The low levels of an electron and 5 charges in a centred square

Centre 1 (charge 6) is at (0,0,0); centres 2–5 (charge −0.25) are at height z = 0, 3 from the z axis, at azimuths 0°, 90°, 180° and 270°. They are held fixed. An electron in ℝ³, at distances r₁, …, r₅ from them, has H = −½Δ − 6/r₁ + 0.25/r₂ + 0.25/r₃ + 0.25/r₄ + 0.25/r₅ in atomic units. Which levels lie below −1.125, and in what order?

Bounds are rounded outwards (lower ones down, upper ones up). Gaps come from the printed bounds.

The point group D₄h makes the sites within {2–5} equivalent. Its 10 symmetry sectors are named here by a function that belongs to each, about the centroid, (s) being the invariant one and φ the azimuth; (x,y) and (xz) are 2-fold. The second level of (s) is called 2(s). One s orbital on each of the 5 sites spans 2×(s), (x,y) and (x²−y²), and the 15 p orbitals span (s), 3×(x,y), 2×(z), (xy), (xz), (x²−y²), (z(x²−y²)) and (sin 4φ).

Charge 6 alone has shells at −18, −9/2 and −2, and the others add 0.333 at its site. First-order perturbation theory within each shell is uncertified, and its states, described in brackets, needn't resemble the true ones. Matched to each sector's levels by rank, it puts 1(s) (1s) near −17.67, 1(z) (2p) near −4.173, 2(s) (2s) near −4.167, 1(x,y) (2p) near −4.164, 3(s) (mostly 3d) near −1.705, 2(z) (3p) near −1.703, 1(xz) (3d) near −1.681, 1(xy) (3d) near −1.663, 2(x,y) (3p) near −1.655, 4(s) (mostly 3s) near −1.647 and 1(x²−y²) (3d) near −1.637.

By Birman–Schwinger, the levels below −(1.5)²/2 are as many as the eigenvalues above 1.5 of Σ ZᵢPᵢₙ/n, where Zᵢ is site i's charge and Pᵢₙ projects on its shell n of Sturmians (hydrogen orbitals with exponent 1.5) in the inner product of −½Δ + 1.125. Past shell N, 0 ≤ 1/n ≤ 1/(N+1). The count is largest with 1/(N+1) for the charge 6 and 0 for the negative ones, and smallest the other way round. The larger count is finite once 6/(N+1) < 1.5, from N = 4 on. Interval arithmetic gives these numbers of levels in each sector, and of states in all:
N | (s) | (x,y) | (z) | (xy) | (xz) | (x²−y²) | others | states | time
2 | ≥2 | ≥1 | ≥1 | ≥0 | ≥0 | ≥0 | ≥0 | ≥5 | 20 ms
3 | ≥4 | ≥2 | ≥2 | ≥1 | ≥1 | ≥1 | ≥0 | ≥14 | 40 ms
4 | 4 | 2 | 2 | 1 | 1 | 1 | 0 | 14 | 80 ms
So exactly 14 states, not counting spin, lie below −1.125.

Moving the exponent from 1.5 until a count changes encloses each level E.
level | N=4 (0.3 s) | N=8 (0.5 s) | N=13 (5.1 s) | functions | last gap/(−E)
1(s) | [−18.1, −16.8] | [−18.00, −17.33] | [−17.85, −17.54] | 336 | 2%
2(s) | [−4.44, −3.89] | [−4.23, −4.05] | [−4.22, −4.11] | 336 | 3%
3(s) | [−1.95, −1.59] | [−1.749, −1.679] | [−1.719, −1.693] | 336 | 2%
4(s) | [−1.83, −1.51] | [−1.688, −1.602] | [−1.664, −1.626] | 336 | 2%
1(x,y) | [−4.47, −3.90] | [−4.31, −4.10] | [−4.203, −4.148] | 567 | 1%
2(x,y) | [−1.82, −1.51] | [−1.73, −1.61] | [−1.690, −1.641] | 567 | 3%
1(z) | [−4.50, −3.91] | [−4.32, −4.11] | [−4.212, −4.157] | 271 | 1%
2(z) | [−1.87, −1.57] | [−1.77, −1.66] | [−1.735, −1.689] | 271 | 3%
1(xy) | [−1.87, −1.56] | [−1.721, −1.648] | [−1.674, −1.660] | 259 | 0.8%
1(xz) | [−1.92, −1.58] | [−1.737, −1.668] | [−1.692, −1.679] | 455 | 0.8%
1(x²−y²) | [−1.87, −1.53] | [−1.699, −1.623] | [−1.650, −1.636] | 308 | 0.9%
Of 47 pairs of levels in different sectors, these columns order 24, 24 and 35. N = 13 proves 1(s) < (2(s), 1(z), 1(x,y), not fully ordered) < (2(z), 3(s), 1(xz), 2(x,y), 1(xy), 4(s), 1(x²−y²), not fully ordered).

The counts are also what Lehmann's method needs. If (H−λ)(H+1.125) is negative on the span of m independent trial functions of a sector, the top m of its counted levels lie above λ. With Ritz's upper bounds, even-tempered s, p, d and f Gaussians of that symmetry give
1(s) in [−17.66744, −17.66663], 2(s) in [−4.16745, −4.16666], 3(s) in [−1.7078, −1.7059] and 4(s) in [−1.6519, −1.6495] (118 functions, 12 s);
1(x,y) in [−4.16394, −4.16356] and 2(x,y) in [−1.6592, −1.6580] (130 functions, 25 s);
1(z) in [−4.17321, −4.17281] and 2(z) in [−1.7063, −1.7044] (51 functions, 7.0 s);
1(xy) in [−1.6655, −1.6632] (41 functions, 4.9 s);
1(xz) in [−1.6842, −1.6818] (54 functions, 10 s);
1(x²−y²) in [−1.6405, −1.6388] (84 functions, 10 s).
Taking the better of each pair of bounds, 1(s) < 1(z) < 2(s) < 1(x,y) < (3(s), 2(z), overlapping) < 1(xz) < 1(xy) < 2(x,y) < 4(s) < 1(x²−y²).

The first excitation, to 1(z), costs between 13.4 and 13.5. Among the pairs of levels in different sectors that the first-order estimate orders, these bounds confirm 46 and reverse none.

With all lengths times 1.5, N = 13 gives 1(s) in [−18.00, −17.57], 1(z) in [−4.36, −4.24], 2(s) in [−4.32, −4.20], 1(x,y) in [−4.36, −4.24], 3(s) in [−1.813, −1.777], 2(z) in [−1.828, −1.761], 1(xz) in [−1.808, −1.774], 1(xy) in [−1.802, −1.766], 2(x,y) in [−1.812, −1.744], 4(s) in [−1.789, −1.737] and 1(x²−y²) in [−1.798, −1.762]. These enclosures don't show that any pair changes order.